Stability against breakup of charges (−2, −2, −1, +5) of masses (10, 10, 2, 1)

Four point charges move in continuous three-dimensional space, with H = Σ pᵢ²/2mᵢ + Σᵢ<ⱼ qᵢqⱼ/rᵢⱼ and ħ = 1. Particles 1 to 4 have charges −2, −2, −1, +5 and masses 10, 10, 2, 1. E is the bottom of the spectrum, at zero total momentum, with identical particles symmetric in space. Labels such as 14 name groups of particles. Is there a bound state, and by how much?

All bounds are rounded outwards (lower ones down, upper ones up). Percentages come from the printed numbers and, except the first trial function's, are rounded down.

By the HVZ theorem the continuum starts at the lowest breakup into two fragments. A trial energy proves binding only against lower bounds on those. A fragment with no attraction counts as 0, and a pair with attraction −g/r and ν = 1/mᵢ + 1/mⱼ has −g²/(2ν). Triples are bounded below by a verified local energy (Barta) or by their pairs. Upper bounds come from Gaussians or from their own breakups. Rounded outwards:
14, 24: g = 10, ν = 1.1, energy [−45.455, −45.454]
34: g = 5, ν = 1.5, energy [−8.334, −8.333]
124: [−82.734, −82.176], at least 80% below its pair 14
134, 234: [−51.548, −51.389], at least 13% below its pair 14

The breakups, up to symmetry, are:
fragments | their charges | energy
124 + 3 | +1, −1 | [−82.734, −82.176]
134 + 2 | +2, −2 | [−51.548, −51.389]
13 + 24 | −3, +3 | [−45.455, −45.454]
12 + 34 | −4, +4 | [−8.334, −8.333]
123 + 4 | −5, +5 | 0
The lowest is 124 + 3. If the lowest breakup has oppositely charged fragments, their 1/r tail binds them. Here every breakup is of that type. So the system is bound whatever a trial function gives.

A first trial function is exp(−Σ aᵢⱼrᵢⱼ²), with a₁₄ = a₂₄ = 17, a₃₄ = 0.14 and the rest zero. Its kinetic energy is (3/2)Σaν ≈ (3/2)(2 × 17 × 1.1 + 0.14 × 1.5) ≈ 56.4. Each ⟨1/r⟩ is √(8/(πΩ)), where Ω is the pair's resistance in a network of conductances aᵢⱼ: Ω₁₂ = 0.1176, Ω₁₃ = Ω₂₃ = 7.202, Ω₁₄ = Ω₂₄ = 0.05882, Ω₃₄ = 7.143. The potential energy is 4 × 4.653 + 4 × 0.5946 − 20 × 6.580 − 5 × 0.5971 ≈ −113.6. The total, about −57.2, is 31% short of −82.734.

Sums of such Gaussians, symmetrized and with every aᵢⱼ locally optimized as a random search adds terms, under a growing cap on their widths, give in ball arithmetic the upper bounds U. Margins are relative, and rounded down.
Gaussians | U | margin below −82.734 | below −82.176 (no proof) | seconds
1 | −73.1 | −11.7% | −11.1% | 0.02
3 | −81.5 | −1.50% | −0.823% | 0.07
8 | −82.8 | 0.0797% | 0.759% | 0.4
20 | −83.037 | 0.366% | 1.04% | 1.0
60 | −83.076 | 0.413% | 1.09% | 2.5
200 | −83.078 | 0.415% | 1.09% | 12

U first passes −82.734 with eight Gaussians. The system is bound, by at least 0.344. A separate splitting of H into triples gives E ≥ −84.49, so the binding energy is at most 2.32.

In the last trial state (⟨1/r⟩ is rounded so as to raise the energy, and ⟨r⟩ is uncertified):
pairs | qᵢqⱼ | ⟨1/r⟩ | ⟨r⟩ | ⟨r⟩ of the pair alone
12 | +4 | 7.5638 | 0.161 | –
13, 23 | +2 | 1.7211 | 0.843 | –
14, 24 | −10 | 9.7261 | 0.149 | 0.165
34 | −5 | 1.7545 | 0.846 | 0.450